Building Bazley's bound for ¹Σ⁺, ³Σ⁺ and ³Π in He₃H⁵⁺ (line with spacings R, 2R and R, R = 1.25 bohr)

Two electrons move in the continuum around fixed nuclei: He(1), He(2), He(3) and H lie on a line in that order, with spacings R, 2R and R, where R = 1.25. In atomic units Ĥ = h₁ + h₂ + 1/r₁₂, with h = −∇²/2 − 2/r_He(1) − 2/r_He(2) − 2/r_He(3) − 1/r_H. Energies omit the nuclear repulsion, 2/1.25 + 4/1.25 + 4/2.5 + 2/3.75 + 4/3.75 + 2/5 = 8.4. The point group is C∞v, of whose rotations about the z axis only multiples of 45° are used to sort the states. In each of the sectors ¹Σ⁺ (totally symmetric), ³Σ⁺ and ³Π (transforming like x), the levels are E₀ ≤ E₁ ≤ …, with each multiplet counted once. Which configurations carry the lower bound on E₀?

Bounds are rounded outwards (lower ones down, upper ones up). Gaps and percentages come from the printed numbers.

The states of h below −1.41 are counted by the eigenvalues above 1 of its Birman–Schwinger kernel. Expanding that in 1540 Sturmians, with a bound on the rest, shows that eigenvalue number 19 is at most 0.971, so there are only 18: 8×σ + 4×π + δ. Gaussian orbitals |i⟩ approximate those, and 5×σ + 3×π more, marked °, allow for correlation. Bounds on their residuals prove h ≥ Σ eᵢ|i⟩⟨i| − 1.41(1 − P), where P projects on all 29. These are the main ones used below, with their radius about the centre of charge, their mean inverse distance from each kind of centre (which shows where they sit) and their e:

orbital | √⟨r²⟩ | ⟨1/r_He(1)⟩ | ⟨1/r_He(2)⟩ | ⟨1/r_He(3)⟩ | ⟨1/r_H⟩ | e
1σ | 1.60 | 1.32 | 1.70 | 0.35 | 0.24 | −4.888
2σ | 1.84 | 0.30 | 0.41 | 1.97 | 0.82 | −4.140
3σ | 1.93 | 1.57 | 1.26 | 0.40 | 0.26 | −3.677
4σ | 2.32 | 0.37 | 0.58 | 0.72 | 0.90 | −2.531
1π | 2.0 | 0.61 | 0.73 | 0.38 | 0.27 | −2.527
5σ | 2.7 | 0.36 | 0.51 | 0.68 | 0.61 | −2.184
2π | 2.4 | 0.38 | 0.43 | 0.62 | 0.47 | −2.135
4π | 3.5 | 0.35 | 0.41 | 0.30 | 0.24 | −1.450
9σ° | 3.0 | 0.36 | 0.45 | 0.77 | 1.11 | −1.173
10σ° | 2.8 | 1.56 | 0.76 | 0.32 | 0.25 | −0.962
7π° | 2.8 | 0.55 | 0.83 | 0.46 | 0.30 | −0.601

Without repulsion a configuration has its bare energy, the sum of its e. A state with an electron outside P is only known to lie above −4.888 − 1.41 = −6.298, a ceiling on every bound from these orbitals. Bazley's projection restores part of the repulsion: by Cauchy–Schwarz, 1/r₁₂ is at least the operator that is (Q r₁₂ Q)⁻¹ on a set Q of configurations and 0 elsewhere, so that replacement lowers every level. A bound is set either by an eigenvalue of the matrix inside Q or by something left outside. Q starts from the lowest configuration. Each later step adds the lowest one outside if that holds the bound down, and otherwise the one that gains most at that step. The first few give a certificate: with their bare energies D on a diagonal and a rounded matrix M ≥ Q r₁₂ Q, completing squares in D + M⁻¹ − x leaves as many negative ones as there are eigenvalues below x. That is done with the exact M⁻¹ and shown rounded, without terms under 0.0005, and rounding M and x can leave it a little below the table's row for the same configurations. The conclusions use each table's last row, and not these short certificates.

¹Σ⁺ has 13·14/2 (σ⊗σ) + 7·8/2 (π⊗π) + 1·2/2 (δ⊗δ) = 120 configurations. From above, 256 correlated Gaussians give −8.7444, which leaves 1.0316 to recover from bare (1σ)².

added to Q | its bare energy | bound set by | E₀ ≥ | recovered
(1σ)² | −4.888 − 4.888 = −9.776 | 1σ 2σ | −9.028 | 72.5%
1σ 2σ | −4.888 − 4.140 = −9.028 | Q's matrix | −8.890 | 85.9%
(3σ)² | −3.677 − 3.677 = −7.354 | Q's matrix | −8.866 | 88.2%
1σ 5σ | −4.888 − 2.184 = −7.072 | Q's matrix | −8.858 | 89.0%
1σ 4σ | −4.888 − 2.531 = −7.419 | Q's matrix | −8.851 | 89.7%
1σ 10σ° | −4.888 − 0.962 = −5.850 | Q's matrix | −8.844 | 90.3%
2σ 3σ | −4.140 − 3.677 = −7.817 | Q's matrix | −8.839 | 90.8%
all 120 |  | Q's matrix | −8.782 | 96.4%

For the first three, with x = −8.868:

rows of M | rows of M⁻¹, to four decimals | diagonal of D + M⁻¹ − x
1.125  −0.133  −0.267 | 0.9334  0.0481  0.1637 | 0.0254
−0.133  3.037  −0.134 | 0.0481  0.3330  0.0368 | 0.1730
−0.267  −0.134  1.562 | 0.1637  0.0368  0.6713 | 2.1853

The quadratic form is about 2.185(v₃ + 0.075v₁ + 0.017v₂)² + 0.172(v₂ + 0.263v₁)² + 0.0012v₁². Outside Q nothing is below 1σ 3σ at −8.565, so E₀ ≥ −8.868, against the table's −8.866.

³Σ⁺ has 13·12/2 (σ⊗σ) + 7·6/2 (π⊗π) = 99 configurations. From above, 256 correlated Gaussians give −8.6820, which leaves 0.3460 to recover from bare 1σ 2σ.

added to Q | its bare energy | bound set by | E₀ ≥ | recovered
1σ 2σ | −4.888 − 4.140 = −9.028 | Q's matrix | −8.705 | 93.4%
2σ 3σ | −4.140 − 3.677 = −7.817 | Q's matrix | −8.696 | 96.0%
1σ 4σ | −4.888 − 2.531 = −7.419 | Q's matrix | −8.691 | 97.4%
1σ 3σ | −4.888 − 3.677 = −8.565 | Q's matrix | −8.691 | 97.4%
3σ 4σ | −3.677 − 2.531 = −6.208 | Q's matrix | −8.690 | 97.7%
1σ 9σ° | −4.888 − 1.173 = −6.061 | Q's matrix | −8.690 | 97.7%
1σ 5σ | −4.888 − 2.184 = −7.072 | Q's matrix | −8.690 | 97.7%
all 99 |  | Q's matrix | −8.688 | 98.3%

For the first three, with x = −8.693:

rows of M | rows of M⁻¹, to four decimals | diagonal of D + M⁻¹ − x
3.10  −0.59  −0.41 | 0.3397  0.0593  0.0438 | 0.0047
−0.59  3.34  0.05 | 0.0593  0.3098  0.0028 | 1.1858
−0.41  0.05  3.11 | 0.0438  0.0028  0.3273 | 1.6013

The quadratic form is about 1.601(v₃ + 0.027v₁ + 0.002v₂)² + 1.186(v₂ + 0.050v₁)² + 0.0005v₁². Outside Q nothing is below 1σ 3σ at −8.565, so E₀ ≥ −8.693, against the table's −8.691.

³Π has 13·7 (σ⊗π) + 7·1 (π⊗δ) = 98 configurations. From above, 256 correlated Gaussians give −6.8683, which leaves 0.5467 to recover from bare 1σ 1π.

added to Q | its bare energy | bound set by | E₀ ≥ | recovered
1σ 1π | −4.888 − 2.527 = −7.415 | 1σ 2π | −7.023 | 71.7%
1σ 2π | −4.888 − 2.135 = −7.023 | Q's matrix | −6.911 | 92.2%
1σ 4π | −4.888 − 1.450 = −6.338 | Q's matrix | −6.906 | 93.1%
1σ 7π° | −4.888 − 0.601 = −5.489 | Q's matrix | −6.902 | 93.8%
3σ 2π | −3.677 − 2.135 = −5.812 | Q's matrix | −6.899 | 94.4%
1π 5σ | −2.527 − 2.184 = −4.711 | Q's matrix | −6.897 | 94.8%
4σ 1π | −2.531 − 2.527 = −5.058 | Q's matrix | −6.895 | 95.1%
all 98 |  | Q's matrix | −6.879 | 98.0%

For the first three, with x = −6.906:

rows of M | rows of M⁻¹, to four decimals | diagonal of D + M⁻¹ − x
1.954  −0.423  −0.366 | 0.5398  0.0771  0.0604 | 0.0308
−0.423  3.021  −0.077 | 0.0771  0.3422  0.0162 | 0.2252
−0.366  −0.077  3.369 | 0.0604  0.0162  0.3038 | 0.8718

The quadratic form is about 0.872(v₃ + 0.069v₁ + 0.019v₂)² + 0.225(v₂ + 0.338v₁)² + 0.0009v₁². Outside Q nothing is below 2σ 1π at −6.667, so E₀ ≥ −6.906.

Taking out of the full Q every configuration with an orbital of one symmetry lowers the bounds by:

orbitals | ¹Σ⁺ | ³Σ⁺ | ³Π
σ | 0.994 (to bare (1σ)²) | 0.340 (to bare 1σ 2σ) | 0.536 (to bare 1σ 1π)
π | 0.018 | under 0.001 | 0.536 (to bare 1σ 1π)
δ | under 0.001 | unused | 0.002

The full bounds took 13 s. In the vector that attains each (uncertified), the slack comes from the projected repulsion and from replacing h by e. Those two parts reach from the unrounded bound up to that vector's own true energy, and so need not add up to the gap to the Gaussians' upper bound. That gap is also given relative to the ionization energy (the ion's ground energy, from a separate trial function, less this level's upper bound: −4.885 + 8.744 = 3.859 for ¹Σ⁺, −4.885 + 8.682 = 3.797 for ³Σ⁺, −4.885 + 6.868 = 1.983 for ³Π).

sector | leading weights | true − projected repulsion | ⟨h₁ + h₂⟩ − bare | gap
¹Σ⁺ | (1σ)² 0.772, 1σ 2σ 0.204, 1σ 3σ 0.0068 | 0.8335 − 0.7900 = 0.0435 | 0.0059 | 0.0376 (0.97%)
³Σ⁺ | 1σ 2σ 0.991, 1σ 3σ 0.0042, 2σ 3σ 0.0030 | 0.3347 − 0.3333 = 0.0014 | 0.0040 | 0.0060 (0.16%)
³Π | 1σ 1π 0.855, 1σ 2π 0.130, 1σ 4π 0.0059 | 0.4755 − 0.4680 = 0.0075 | 0.0042 | 0.0107 (0.54%)